The best order of 7 unequal ions on a ring

7 classical particles move on a circle of radius 1: 1 of kind A (charge q = 1), 2 of kind B (charge q = 2), 2 of kind C (charge q = 3), 1 of kind D (charge q = 6) and 1 of kind E (charge q = 9). A pair at chord distance r adds qq′/r. Find the order in the ground state, and enclose its energy E₀.

Bounds, including the cost of other orders, are rounded outwards (lower ones down, upper ones up), and the closest rival's energy down and its slack up. Percentages come from the printed bounds.

Clusters first. Each pair is best off diametrically opposite, which gives AB 2 × 1, AC 2 × 1.5, AD 1 × 3, AE 1 × 4.5, BB 1 × 2, BC 4 × 3, BD 2 × 6, BE 2 × 9, CC 1 × 4.5, CD 2 × 9, CE 2 × 13.5, DE 1 × 27. So E₀ ≥ 133. The sum of a triple's three such pair energies has the minimum (certified as below) ABB 4.569 (×1), ABC 6.228 (×4), ABD 11.073 (×2), ABE 15.824 (×2), ACC 8.437 (×1), ACD 14.895 (×2), ACE 21.231 (×2), ADE 37.140 (×1), BBC 9.206 (×2), BBD 15.816 (×1), BBE 22.265 (×1), BCC 12.079 (×2), BCD 20.409 (×4), BCE 28.524 (×4), BDE 46.755 (×2), CCD 25.733 (×1), CCE 35.587 (×1), CDE 56.052 (×2). Each pair lies in 5 triples, and dividing the total by 5 gives E₀ ≥ 148.88. The 35 clusters of 4, divided by 10, give 161.59. The 21 clusters of 5, divided by 10, give 172.51.

In a fixed cyclic order a pair's angle θ stays between 0 and 2π, and with r = 2 sin(θ/2) its energy has a second derivative of at least (1/8)qq′. Under shifts δ with Σqδ = 0, the pairs' Taylor terms ½ × (1/8)qq′(δ − δ′)² add up to (13/8)Σqδ², as Σq = 26. So trial angles with net torques G (per radian) bound their whole order by E ≥ E_trial − Σ (2/13)G²/q. Take ACBDCBE at 0, 35.9, 77.9, 132.6, 194.2, 237.4, 303.3 degrees. For each later particle, a row gives the distance, the pair energy and the torque on that particle, each calculated from the angles.
A₁ | 0.616, 4.86718, 7.512 | 1.257, 1.59073, 0.984 | 1.831, 3.27632, 0.719 | 1.985, 1.51159, −0.094 | 1.754, 1.14006, −0.312 | 0.95, 9.47655, −8.782
C₂ | 0.717, 8.37128, 10.904 | 1.494, 12.04467, 5.356 | 1.964, 4.58191, 0.439 | 1.965, 3.05359, −0.29 | 1.446, 18.67305, −8.922
B₃ | 0.919, 13.05981, 12.624 | 1.699, 3.53177, 1.097 | 1.968, 2.03244, 0.184 | 1.845, 9.75569, −2.04
D₄ | 1.024, 17.57665, 14.743 | 1.585, 7.57299, 2.916 | 1.993, 27.08916, 1.102
C₅ | 0.736, 8.14942, 10.292 | 1.629, 16.5721, 5.899
B₆ | 1.088, 16.54695, 12.764
particle | G | slack
A₁ | −0.027 | 0.00011
C₂ | 0.025 | 3.2×10⁻⁵
B₃ | 0.023 | 4.1×10⁻⁵
D₄ | −0.062 | 9.9×10⁻⁵
C₅ | −0.006 | 1.8×10⁻⁶
B₆ | 0.026 | 5.2×10⁻⁵
E₇ | 0.021 | 7.5×10⁻⁶
The rows' pair energies sum to 21.86243 + 46.7245 + 28.37971 + 52.2388 + 24.72152 + 16.54695. The minimum for ACBDCBE is therefore in [190.47356, 190.47391].

trial for ACBDCBE | lower | upper | gap/E₀
equal spacing | 162 | 195 | 17%
equilibrium rounded to 5° | 188.7 | 190.7 | 1.1%
equilibrium rounded to 1° | 190.455 | 190.479 | 0.013%
equilibrium rounded to 0.1° | 190.47356 | 190.47391 | 0.00018%
Measured from the final upper bound, the cluster bounds leave 30%, 22%, 15% and 9.4%.

The closest rival, ACCDBBE, taken at 0, 36.1, 84, 145.4, 200.3, 237.7, 303.3, has the torques 0.025, −0.007, −0.019, 0.037, −0.044, 0.075, −0.067, so it can't go below its energy less its slack, 190.47743 − 0.00082 = 190.47661. Certifying all 90 orders (up to rotation and reflection) at their equilibria, in interval arithmetic, took 0.3 s. The table has the lowest 14 and the highest two.
rank | order | spacings, each to the nearest degree | E, at least
1 | ACBDCBE | 36, 42, 55, 62, 43, 66, 57 | 190.473865
2 | ACCDBBE | 36, 48, 61, 55, 37, 66, 57 | 190.47736
3 | ACDBCBE | 37, 62, 55, 42, 42, 66, 57 | 190.4967
4 | ABDCCBE | 31, 55, 61, 48, 43, 66, 56 | 190.4985
5 | ACBEBCD | 35, 42, 66, 66, 43, 62, 46 | 190.5239
6 | ACBDBCE | 36, 42, 55, 55, 43, 73, 57 | 190.5406
7 | ABEBCCD | 31, 66, 66, 43, 48, 61, 47 | 190.5524
8 | ACCBDBE | 36, 47, 42, 55, 57, 67, 57 | 190.5566
9 | ABCDCBE | 30, 42, 61, 62, 43, 66, 56 | 190.5570
10 | ABDBCCE | 31, 55, 54, 42, 48, 73, 57 | 190.581
11 | ACDCBBE | 37, 62, 61, 41, 37, 65, 57 | 190.583
12 | ACBECBD | 35, 42, 66, 73, 43, 55, 46 | 190.592
13 | ACEBCBD | 36, 73, 66, 42, 42, 54, 47 | 190.603
14 | ACCBEBD | 35, 47, 42, 66, 67, 57, 46 | 190.605
89 | ABBCEDC | 28, 34, 41, 72, 90, 61, 33 | 191.78
90 | ABCDECB | 28, 40, 61, 90, 72, 41, 28 | 191.83
The first equilibrium's energy is at most 190.473866. So 190.473865 ≤ E₀ ≤ 190.473866, and the ground state is ACBDCBE. Any inequivalent order costs at least 0.0034 more, about 0.0018% of E₀.